Glauber dynamics of the Ising model with mixed couplings in a field on the anisotropic honeycomb lattice

Every site of the anisotropic honeycomb lattice (each site has 2 zigzag bonds and 1 vertical bond) has a spin + or −. A configuration's weight has a factor 1/4 per zigzag bond with equal spins, 10/9 per vertical bond with equal spins and 2 per +. At rate 1 each site is redrawn given the rest. Bound the generator's least nonzero decay rate Δ, for all large periodic systems whose sides are multiples of 6 cells.

All bounds and ranges are rounded outwards (lower limits down, upper ones up). The percentage width comes from the printed bounds.

Dobrushin's bound. A one-site difference between two coupled copies heals at rate 1. It spreads to a neighbour no faster than its influence, the total variation by which it changes that neighbour's law. So Δ ≥ 1 − Σ influence. Throughout, outside neighbours are treated as independent, even if shared or adjacent, which only adds cases. A site's law, as one neighbour (the partner) changes, with one row for each value of its odds:
other neighbours | odds +:− without the partner | P(+) if the partner is +, − | influence
zigzag bond:
zigzag +, vertical + | 5:9 | 5/41, 20/29 | 675/1189
zigzag +, vertical − | 9:20 | 9/89, 9/14 | 675/1246
zigzag −, vertical + | 80:9 | 20/29, 320/329 | 2700/9541
zigzag −, vertical − | 36:5 | 9/14, 144/149 | 675/2086
vertical bond:
zigzag ++ | 1:8 | 5/41, 9/89 | 76/3649
zigzag +− | 2:1 | 20/29, 9/14 | 19/406
zigzag −− | 32:1 | 320/329, 144/149 | 304/49021
With the largest influences rounded up, 1 − (2·0.5678 + 1·19/406) is about −0.18, so it fails.

Pairs. Minus the generator is a sum H of projectors hₓ = 1 − (conditional average over site x), which commute unless adjacent, so H² ≥ H + Σ{h,h′} over bonds. Also {h,h′} ≥ −c(h + h′), with c the two sites' maximal correlation given the rest. The largest distinct values:
bond | their odds without each other | joint weights | c²
zigzag | 5:9, 5:9 | [[25,180], [180,81]] | 30375²/(205·261·205·261) = 0.3223
vertical | 2:1, 2:1 | [[20,9], [9,5]] | 19²/(29·14·29·14) = 361/164836
So the largest c on each bond equals the largest influence, and this gains nothing on Dobrushin.

The coefficient of h may depend on the other sites, which h leaves alone. An exact check shows {h,h′} + ah + a′h′ ≥ 0 with these a, listed by the site's odds without its partner, for partner +, −:
zigzag bond: 5:9 → 0.463, 0.609; 9:20 → 0.442, 0.571; 80:9 → 0.278, 0.421; 36:5 → 0.319, 0.465
vertical bond: 1:8 → 0.009, 0.052; 2:1 → 0.048, 0.046; 32:1 → 0.094, 0.006
Over its bonds, a site's a add up to 2·0.463 + 0.009 = 0.935 amid zigzag ++, vertical +; 2·0.442 + 0.052 = 0.936 amid zigzag ++, vertical −; 0.609 + 0.278 + 0.048 = 0.935 amid zigzag +−, vertical +; 0.571 + 0.319 + 0.046 = 0.936 amid zigzag +−, vertical −; 2·0.421 + 0.094 = 0.936 amid zigzag −−, vertical +; 2·0.465 + 0.006 = 0.936 amid zigzag −−, vertical −. The largest possible sum is 0.936, so Δ ≥ 0.064.

Clusters. A semidefinite program shares the products in H² among the bonds and the connected sets of k sites, so that each set's Σb{h,h′} + Σah is ≥ 0 for every boundary. Then Δ ≥ 1 − Σa, summed over the sets that contain a site.
k | shapes | boundary cases | Δ ≥ (each a constant) | Δ ≥ (each a depends on the neighbours) | unknowns in the latter | seconds
2 | 2 | 16 | fails (≈ −0.18) | 0.0659 | 14 | 0.02
3 | 2 | 60 | 0.00118 | 0.0844 | 55 | 0.1
4 | 5 | 187 | 0.0631 | 0.0913 | 132 | 2
5 | 8 | 698 | 0.0739 | 0.0947 | 345 | 39
Without the positive products of non-neighbours, k = 5 gives 0.0821.

Upper bound. Δ ≤ ⟨H²⟩/⟨H⟩ for any test function. Take Σεₓuₓ, with u = 1, −1 on +, − and ε changing sign across zigzag bonds only. With dₓ = hₓuₓ, the ratio is 1 + 2Σ_bonds Re(ε*ε′)⟨dd′⟩/Σ_sites |ε|²⟨d²⟩. Each average lies between its extremes over all boundary conditions of a surrounding patch:
patch | ⟨d²⟩ | ⟨dd′⟩ zigzag | ⟨dd′⟩ vertical | Δ ≤
6 sites (0.01 s) | 0.327 to 0.583 | 0.165 to 0.303 | −0.0195 to −0.005 | 0.426
10 sites (0.02 s) | 0.357 to 0.523 | 0.169 to 0.273 | −0.016 to −0.0064 | 0.342
14 sites (0.03 s) | 0.392 to 0.507 | 0.179 to 0.246 | −0.0141 to −0.007 | 0.281
20 sites (0.6 s) | 0.421 to 0.498 | 0.182 to 0.236 | −0.0133 to −0.0089 | 0.252
Per cell, the last is 1 + (−4·0.182 − 2·0.0089)/(2·0.498). So 0.0947 ≤ Δ ≤ 0.252, a width of 62% of the upper bound.